Extended Bose–Hubbard model on the Kekulé honeycomb lattice at fixed chemical potential: moment bootstrap

Each site of the infinite Kekulé honeycomb lattice (disjoint hexagons, joined by link bonds) holds any number of bosons, n = b†b. A site has 2 hexagon bonds and 1 link bond.
H = −Σ_hexagon (b_i†b_j + h.c.) − 0.1 Σ_link (b_i†b_j + h.c.) + (3/2) Σ_hexagon n_i n_j + 0.15 Σ_link n_i n_j + 3 Σ n_i(n_i − 1) − (23/2) Σ n_i.
Bound e, the lowest energy per site over all particle numbers.

Bounds and proved ranges are rounded outwards (lower ends down, upper ends up). Gaps come from the rounded bounds.

For a first lower bound, dropping (b_i − b_j)†(b_i − b_j) ≥ 0 and n_i n_j ≥ 0 from every bond leaves 3n(n − 1) − 13.6n on each site. For n = 0, 1, 2, … this convex function starts 0, −13.6, −21.2, −22.8, −18.4, −8, so e ≥ −22.8.

Trial states give the upper bounds −12.683 from a mean-field product with ⟨n⟩ = 1.72 and |⟨b⟩| = 1.13; −12.957 from a product of clusters of 4 sites.

The bootstrap works with the moments of a large periodic lattice's ground state, which stays a ground state when averaged over the space group, complex conjugation and the global phase. Let 1 be a neighbour of site 0 across a hexagon bond and 2 be a neighbour across a link bond, and average over the choices. Then
e = −(23/2)⟨n⟩ + 3⟨b†²b²⟩ − 2⟨b₀†b₁⟩ − 0.1⟨b₀†b₂⟩ + (3/2)⟨n₀n₁⟩ + 0.075⟨n₀n₂⟩.
Minimizing this under constraints that the ground state obeys gives a lower bound. For any operators O, the matrix ⟨O†O′⟩ is positive (positivity), and ⟨[H, O]⟩ = 0 (stationarity). As no O can lower the energy, the matrix G(O, O′) = ½⟨O†[H, O′] + O′†[H, O]⟩ is positive too (stability). For example,
G(b, b) = (23/2)⟨n⟩ − 6⟨b†²b²⟩ + 2⟨b₀†b₁⟩ + 0.1⟨b₀†b₂⟩ − 3⟨n₀n₁⟩ − 0.15⟨n₀n₂⟩
G(b†, b†) = −23/2 + 3.65⟨n⟩ + 6⟨b†²b²⟩ − 2⟨b₀†b₁⟩ − 0.1⟨b₀†b₂⟩ + 3⟨n₀n₁⟩ + 0.15⟨n₀n₂⟩
G(n, n) = 2⟨b₀†b₁⟩ + 0.1⟨b₀†b₂⟩
G(b², b²) = 17⟨b†²b²⟩ − 12⟨b†³b³⟩ + 4⟨b₀†²b₀b₁⟩ + 0.2⟨b₀†²b₀b₂⟩ − 6⟨b₀†²b₁†b₀²b₁⟩ − 0.3⟨b₀†²b₂†b₀²b₂⟩
G(b†b², b†b²) = (11/2)⟨b†²b²⟩ − (13/2)⟨b†³b³⟩ − 6⟨b†⁴b⁴⟩ + 4⟨b₀†²b₀b₁⟩ + 0.2⟨b₀†²b₀b₂⟩ − 3⟨b₀†²b₁†b₀²b₁⟩ − 0.15⟨b₀†²b₂†b₀²b₂⟩ + 2⟨b₀†³b₀²b₁⟩ + 0.1⟨b₀†³b₀²b₂⟩ − 3⟨b₀†³b₁†b₀³b₁⟩ − 0.15⟨b₀†³b₂†b₀³b₂⟩
G(b†², b†²) = −34 + 16.6⟨n⟩ + 55⟨b†²b²⟩ + 12⟨b†³b³⟩ − 8⟨b₀†b₁⟩ − 0.4⟨b₀†b₂⟩ + 24⟨n₀n₁⟩ + 1.2⟨n₀n₂⟩ − 4⟨b₀†²b₀b₁⟩ − 0.2⟨b₀†²b₀b₂⟩ + 6⟨b₀†²b₁†b₀²b₁⟩ + 0.3⟨b₀†²b₂†b₀²b₂⟩
G(b, b†b²) = (11/2)⟨b†²b²⟩ − 6⟨b†³b³⟩ + 2⟨b₀†²b₀b₁⟩ + 0.1⟨b₀†²b₀b₂⟩ − 3⟨b₀†²b₁†b₀²b₁⟩ − 0.15⟨b₀†²b₂†b₀²b₂⟩

The first rung is positivity for the operators 1, b₀², b₀³, and b, b† and n on site 0 and its 3 neighbours. Later rungs add stationarity and stability, which grow with the moments in use, and these groups of operators with their adjoints (not counting any that the first rung has):
hops (6 operators): b_i†b_j, n_j on bonds at site 0
far (30 operators): b within three steps
two-step (18 operators): b_i†b_k for two-step paths that contain site 0
cubics (32 operators): b_i, n_i b_i, n_i b_j, b_i†b_j² on the hops' bonds
pairs (13 operators): b_i², b_i b_j there
quartics (19 operators): b_i†²b_i², b_i†²b_i b_j, n_i n_j there
integers: ⟨O†(n₀ − m)(n₀ − m − 1)O′⟩ is positive, for m = 0…3 and O of degree 2 or less
Each dual certificate is checked in interval arithmetic. Its residual is controlled by a priori bounds ⟨b†ᵏbᵏ⟩ ≤ 3.3, 7.5, 14, 20, … for k = 1, 2, …, which follow from G(bᵏ, bᵏ) ≥ 0.

Each row keeps the earlier constraints. Where there was a choice, the first column shows the gap that each candidate would leave, and the best was taken. Gaps to −12.957 are relative to the size of the best trial state's hopping energy, which is 2.82.
gap if added | added | moments | largest matrix | e ≥ | gap | seconds (other candidates excluded)
– | first rung | 11 | 5 | −15.058 | 75% | 0.02
– | stationarity and stability | 31 | 5 | −15.058 | 75% | 0.03
hops 24%, far 75%, two-step 48%, cubics 40%, pairs 75%, quartics 70%, integers 69% | hops | 102 | 11 | −13.644 | 24% | 0.06
far 24%, two-step 19%, cubics 20%, pairs 21%, quartics 19%, integers 24% | quartics | 218 | 30 | −13.482 | 19% | 0.08
far 19%, two-step 15%, cubics 17%, pairs 19%, integers 19% | two-step | 293 | 48 | −13.389 | 15% | 0.2
far 15%, cubics 14%, pairs 15%, integers 15% | cubics | 628 | 48 | −13.364 | 14% | 0.5
far 12%, pairs 14%, integers 14% | far | 1342 | 48 | −13.305 | 12% | 3
pairs 12%, integers 12% | integers | 1348 | 48 | −13.301 | 12% | 4
– | pairs | 1348 | 48 | −13.301 | 12% | 4
The last rung has 126 stationarity equations. Its gap is 17% without stability, 15% without hops, 15% without cubics, 14% without quartics, 14% without far, 13% without two-step and still 12% without any one of stationarity, integers or pairs.

Some optimal moments of the first and last rungs follow. They are uncertified, and quantities at an optimum use their unrounded values. Extremizing a moment on the last rung, with the energy held below the best trial state's, proves a range for it. A dash marks a first-rung moment that isn't in e.
moment | first rung | last rung | proved range
⟨n⟩ | 1.81 | 1.74 | 1.54 to 1.91
⟨b†²b²⟩ | 1.48 | 1.73 | 1.24 to 2.22
⟨b₀†b₁⟩ | 1.81 | 1.42 | 1.06 to 1.59
⟨b₀†b₂⟩ | 1.81 | 0.94 | −0.89 to 1.45
⟨n₀n₁⟩ | 3.29 | 2.83 | 2.16 to 3.45
⟨b†³b³⟩ | – | 0.70 | 0.25 to 1.33
At the last optimum, G(b, b†b²)² ≤ G(b, b) G(b†b², b†b²) reads 1.27² ≤ 3.63 × 3.43. The density is strictly between 1 and 2, which excludes a Mott insulator of integer filling. In all, −13.301 ≤ e ≤ −12.957. Fitted to the last rung's moments, the operator A ≈ b₀ + 0.38n₀b₀ − 1.19 Σ_hexagon b_j − 0.0097 Σ_link b_j + 0.33n₀ Σ_hexagon b_j − 0.045n₀ Σ_link b_j − 0.013 Σ_hexagon n_j b_j − 0.022 Σ_link n_j b_j has ⟨A†A⟩ = 0.080 before rounding, against 1.7 for its first term alone, so its square is a nearly tight constraint.

With stationarity, stability, hops, quartics and two-step added, at other chemical potentials:
coefficient of Σ n | e ≥ | trial state's e | ⟨n⟩
−17/2 | −8.66 | −8.27 | 1.15 to 1.61
−10 | −10.90 | −10.48 | 1.32 to 1.78
−13 | −16.13 | −15.68 | 1.65 to 2.11
−29/2 | −19.13 | −18.65 | 1.82 to 2.28